Order of two Bloch levels at X in a rectangular lattice with plane group p2mm

A particle in the infinite continuum has H = −∇² + V, with

V = −0.4 C₁ − 0.3 C₂ + 0.3 C₃
C₁ = cos y
C₂ = cos x
C₃ = cos x cos y

The coordinates are the phases bᵢ·r of the cell's reciprocal basis, so ∇² = ∂x² + 0.5∂y², with energies in units of ħ²b₁²/2m. Reciprocal vectors G = (h, j) have integer entries, and |G|² = h² + 0.5j².

At Bloch vector k = (1/2, 0), sector A is even under (x, y) → (−x, y) and (−x, −y). Sector B is odd under (−x, y) and (−x, −y). Bound their lowest levels, E_A and E_B, and Δ = E_B − E_A.

Bounds are rounded outwards (lower ones down, upper ones up). Percentages and bounds on Δ come from the printed numbers.

Term by term V ≥ −(0.4×1 + 0.3×1 + 0.3×1) = −1, and subdividing the cell proves V ≥ v = −0.401.

Sector A has symmetrized waves of kinetic energy 0.25, 0.75, 2.25, …, of which six are needed.

function | kinetic energy t | mean square
f₁ = cos(x/2) | 0.25 | 1/2
f₂ = cos(x/2) cos y | 0.75 | 1/4
f₃ = cos(3x/2) | 2.25 | 1/2
f₄ = cos(x/2) cos 2y | 2.25 | 1/4
f₅ = cos(3x/2) cos y | 2.75 | 1/4
f₆ = cos(3x/2) cos 2y | 4.25 | 1/4

C₁f₁ = f₂
C₂f₁ = (1/2) f₁ + (1/2) f₃
C₃f₁ = (1/2) f₂ + (1/2) f₅
Vf₁ = −0.15 f₁ − 0.25 f₂ − 0.15 f₃ + 0.15 f₅
C₁f₂ = (1/2) f₁ + (1/2) f₄
C₂f₂ = (1/2) f₂ + (1/2) f₅
C₃f₂ = (1/4) f₁ + (1/4) f₃ + (1/4) f₄ + (1/4) f₆
Vf₂ = −0.125 f₁ − 0.15 f₂ + 0.075 f₃ − 0.125 f₄ − 0.15 f₅ + 0.075 f₆

So f₁ has energy θ = 0.25 − 0.15 = 0.1, and squared couplings (after normalization) w₂ = 0.25²/2 = 0.03125, w₃ = 0.15² = 0.0225 and w₅ = 0.15²/2 = 0.01125. Orthogonal to f₁ and f₂, H ≥ t + v ≥ 2.25 − 0.401 = 1.849. So E = 0.034 is a lower bound if the Schur complement of H − E on f₁ and f₂ is nonnegative. Each other function lowers that by at most the product of its couplings over t + v − E, which leaves 1/2 × [[a, b], [b, c]], with
a = 0.066 − 0.0225/1.815 − 0.01125/2.315 ≥ 0.0487
c = 0.283 − 0.0134375/1.815 − 0.01125/2.315 − 0.0028125/3.815 ≥ 0.2699
|b| = |−0.125 + 0.01125/1.815 + 0.01125/2.315| ≤ 0.114
As a > 0 and ac ≥ b², E_A ≥ 0.034. From above, f₁ + u f₂ has energy (0.1 − 0.25 u + 0.3 u²)/(1 + 0.5 u²), and u = 0.45 gives E_A ≤ 0.044.

Sector B starts at t = 0.25, 0.75, 2.25, …, of which six are needed.

function | t | mean square
g₁ = sin(x/2) | 0.25 | 1/2
g₂ = sin(x/2) cos y | 0.75 | 1/4
g₃ = sin(3x/2) | 2.25 | 1/2
g₄ = sin(x/2) cos 2y | 2.25 | 1/4
g₅ = sin(3x/2) cos y | 2.75 | 1/4
g₆ = sin(3x/2) cos 2y | 4.25 | 1/4

C₁g₁ = g₂
C₂g₁ = −(1/2) g₁ + (1/2) g₃
C₃g₁ = −(1/2) g₂ + (1/2) g₅
Vg₁ = 0.15 g₁ − 0.55 g₂ − 0.15 g₃ + 0.15 g₅
C₁g₂ = (1/2) g₁ + (1/2) g₄
C₂g₂ = −(1/2) g₂ + (1/2) g₅
C₃g₂ = −(1/4) g₁ + (1/4) g₃ − (1/4) g₄ + (1/4) g₆
Vg₂ = −0.275 g₁ + 0.15 g₂ + 0.075 g₃ − 0.275 g₄ − 0.15 g₅ + 0.075 g₆

Here θ = 0.25 + 0.15 = 0.4, and w₂ = 0.55²/2 = 0.15125, w₃ = 0.15² = 0.0225 and w₅ = 0.15²/2 = 0.01125. Keeping g₁ and g₂, with E = 0.172 below 2.25 − 0.401:
a = 0.228 − 0.0225/1.677 − 0.01125/2.177 ≥ 0.2094
c = 0.364 − 0.0434375/1.677 − 0.01125/2.177 − 0.0028125/3.677 ≥ 0.3321
|b| = |−0.275 + 0.01125/1.677 + 0.01125/2.177| ≤ 0.2632
As a > 0 and ac ≥ b², E_B ≥ 0.172. From above, g₁ + u g₂ has energy (0.4 − 0.55 u + 0.45 u²)/(1 + 0.5 u²), and u = 0.77 gives E_B ≤ 0.188.

So far 0.128 ≤ Δ ≤ 0.154, which already puts A lower. Now let P project on a sector's n functions of least kinetic energy, listed above or not. Ritz's upper bound ignores the rest. Schur's lower bound keeps the couplings to them, but lowers V to −0.401 among them. Aronszajn's lowers W = V + 0.401 ≥ 0 to WP(PWP)⁻¹PW, and also bounds the second level, which Temple's inequality needs.

sector | n | Ritz (upper) | Schur | Aronszajn | Temple | (upper − best lower)/splitting | time
A | 1 | 0.100 | −0.006 | 0.022 | −0.054 | 56% | 5 ms
A | 4 | 0.03753 | 0.03654 | 0.03661 | 0.03339 | 0.66% | 3 ms
A | 10 | 0.03664301 | 0.03664296 | 0.03664296 | 0.03664225 | 3.6×10⁻⁵% | 3 ms
B | 1 | 0.40 | −0.03 | 0.10 | 0.01 | 215% | 3 ms
B | 4 | 0.17664 | 0.17627 | 0.17628 | 0.17515 | 0.26% | 3 ms
B | 10 | 0.17629391 | 0.17629365 | 0.17629366 | 0.17629155 | 0.00018% | 4 ms

Hence 0.13965065 ≤ Δ ≤ 0.13965095, and A is lower. Among all the levels at this k (uncertified), E_A is band 1 and E_B is band 2.

First-order perturbation theory gives Δ = 0.3. Second order gives 0.1 − 0.03125/0.5 − 0.0225/2 − 0.01125/2.5 ≈ 0.0218 for A, which is provably too low, by about 11% of |Δ|. For B it gives 0.4 − 0.15125/0.5 − 0.0225/2 − 0.01125/2.5 ≈ 0.0818, which is provably too low, by about 68% of |Δ|.

Against E_A ≈ 0.0366430, at n = 4 the Ritz value, 0.0375233, is 0.0008803 too high and the Schur bound, 0.0365437, is 0.0000993 too low. The omitted part of the state has mean kinetic energy 2.9 and mean potential −0.14 (uncertified), where the bound assumes −0.401. Giving every omitted function the least of their kinetic energies, 2.75, makes the Schur bound 0.0364592, which multiplies its error by 1.9. Using the floor −1 instead makes the Schur bound 0.0362083, which multiplies its error by 4.4.